Completing the square for a three-term power-law potential in four dimensions

(a) A particle in four dimensions has H = −∇² + V with V = r − 16/r + 9/r² (ħ²/2m = 1). E₀ is its lowest energy with angular momentum ℓ = 3. Bound E₀ from below by factorizing H, and from above by a trial state.
(b) As in (a), with V = 2r − 16/r + 9/r².
(c) As in (a), with V = 4r − 16/r + 9/r².

Bounds are rounded outwards (lower ones down, upper ones up). Gaps, and the percentages by which bounds miss, come from the rounded numbers as printed.

(a) Writing ψ = r³Yf(r), with Y a spherical harmonic, makes f a radial function in 10 dimensions, with ∇²f = f″ + 9f′/r and weight r⁹.

For real W(r), integrating ‖f′ + Wf‖² by parts gives H = A†A + U, with A = d/dr + W and U = V + div W − W², where div W = W′ + 9W/r (it is enough to treat f that vanish near r = 0). As A†A ≥ 0, E₀ ≥ inf U, and a number lies under U if the difference can be written with no negative term.

With W = a, U = r − a² + (9a − 16)/r + 9/r², and inf U is largest near a = 1.74. For W = 5/3,
  div W = 15/r and W² = 25/9
  U = r − 25/9 − 1/r + 9/r²
  r²(U − 3/4) = r³ − 127r²/36 − r + 9 = (r − 5/2)²(r + 63/44) + (4/99)(r − 9/8)² ≥ 0
so E₀ ≥ 3/4 = 0.75.

With W = b + a/r, U = r − b² + (−2ab + 9b − 16)/r + (−a² + 8a + 9)/r², and inf U is largest near a = −1.00 and b = 2.09. For W = 2 − 1/r,
  div W = 18/r − 8/r² and W² = 4 − 4/r + 1/r²
  U = r − 4 + 6/r
  r(U − 44/49) = r² − 240r/49 + 6 = (r − 120/49)² + 6/2401 ≥ 0
so E₀ ≥ 44/49 > 0.8979.

Upper bound. The mean energy of any trial state is at least E₀. Take f = φ = r² e^(−5r/2), so that f′/φ = 2/r − 5/2. Averaging over the normalized φ², ⟨rⁿ⁺¹⟩/⟨rⁿ⟩ = (n + 14)/5, so ⟨1/r²⟩ = 25/156, ⟨1/r⟩ = 5/13 and ⟨r⟩ = 14/5. Then
  kinetic = ⟨25/4 − 10/r + 4/r²⟩ = 25/4 − 50/13 + 25/39 = 475/156
  potential = ⟨r − 16/r + 9/r²⟩ = 14/5 − 80/13 + 75/52 = −497/260
and E₀ ≤ 475/156 − 497/260 = 17/15 < 1.1334.

So 0.8979 ≤ E₀ ≤ 1.1334, a gap of 3.3% of the height above the bottom of the well (7.15). Numerically (uncertified) E₀ ≈ 1.12939. On the same scale the lower bounds 0.7500 and 0.8979 miss it by 5.3% and 3.2%, and the upper by 0.056%. In the numerical state, and for the last W, ⟨A†A⟩ makes up 14% of E₀ − 44/49 and ⟨U − 44/49⟩ the other 86%.

(b) With W = a, U = 2r − a² + (9a − 16)/r + 9/r², and inf U is largest near a = 2.01. For W = 2,
  div W = 18/r and W² = 4
  U = 2r − 4 + 2/r + 9/r²
  r²(U − 28/9) = 2r³ − 64r²/9 + 2r + 9 = 2r(r − 7/3)² + (20/9)(r − 2)² + 1/9 ≥ 0
so E₀ ≥ 28/9 > 3.111.

With W = b + a/r, U = 2r − b² + (−2ab + 9b − 16)/r + (−a² + 8a + 9)/r², and inf U is largest near a = −1.00 and b = 2.41. For W = 5/2 − 1/r,
  div W = 45/(2r) − 8/r² and W² = 25/4 − 5/r + 1/r²
  U = 2r − 25/4 + 23/(2r)
  r(U − 10/3) = 2r² − 115r/12 + 23/2 = 2(r − 115/48)² + 23/1152 ≥ 0
so E₀ ≥ 10/3 > 3.333.

Upper bound. Take f = φ = r³ e^(−10r/3), so that f′/φ = 3/r − 10/3. Averaging over the normalized φ², ⟨rⁿ⁺¹⟩/⟨rⁿ⟩ = 3(n + 16)/20, so ⟨1/r²⟩ = 40/189, ⟨1/r⟩ = 4/9 and ⟨r⟩ = 12/5. Then
  kinetic = ⟨100/9 − 20/r + 9/r²⟩ = 100/9 − 80/9 + 40/21 = 260/63
  potential = ⟨2r − 16/r + 9/r²⟩ = 24/5 − 64/9 + 40/21 = −128/315
and E₀ ≤ 260/63 − 128/315 = 1172/315 < 3.721.

So 3.333 ≤ E₀ ≤ 3.721, a gap of 4.5% of the height above the bottom of the well (8.71). Numerically (uncertified) E₀ ≈ 3.7143. On the same scale the lower bounds 3.111 and 3.333 miss it by 6.9% and 4.4%, and the upper by 0.077%. In the numerical state, and for the last W, ⟨A†A⟩ makes up 13% of E₀ − 10/3 and ⟨U − 10/3⟩ the other 87%.

(c) With W = a, U = 4r − a² + (9a − 16)/r + 9/r², and inf U is largest near a = 2.35. For W = 5/2,
  div W = 45/(2r) and W² = 25/4
  U = 4r − 25/4 + 13/(2r) + 9/r²
  r²(U − 36/5) = 4r³ − 269r²/20 + 13r/2 + 9 = (r − 2)²(4r + 31/16) + (49/80)(r − 10/7)² ≥ 0
so E₀ ≥ 36/5 = 7.2.

Upper bound. Take f = φ = r^(10/3) e^(−4r), so that f′/φ = 10/(3r) − 4. Averaging over the normalized φ², ⟨rⁿ⁺¹⟩/⟨rⁿ⟩ = (3n + 50)/24, so ⟨1/r²⟩ = 144/517, ⟨1/r⟩ = 24/47 and ⟨r⟩ = 25/12. Then
  kinetic = ⟨16 − 80/(3r) + 100/(9r²)⟩ = 16 − 640/47 + 1600/517 = 2832/517
  potential = ⟨4r − 16/r + 9/r²⟩ = 25/3 − 384/47 + 1296/517 = 4141/1551
and E₀ ≤ 2832/517 + 4141/1551 = 12637/1551 < 8.148.

So 7.200 ≤ E₀ ≤ 8.148, a gap of 8.5% of the height above the bottom of the well (11.2). Numerically (uncertified) E₀ ≈ 8.1338. On the same scale the lower bound misses it by 8.3%, and the upper by 0.13%. In the numerical state, ⟨A†A⟩ makes up 22% of E₀ − 36/5 and ⟨U − 36/5⟩ the other 78%.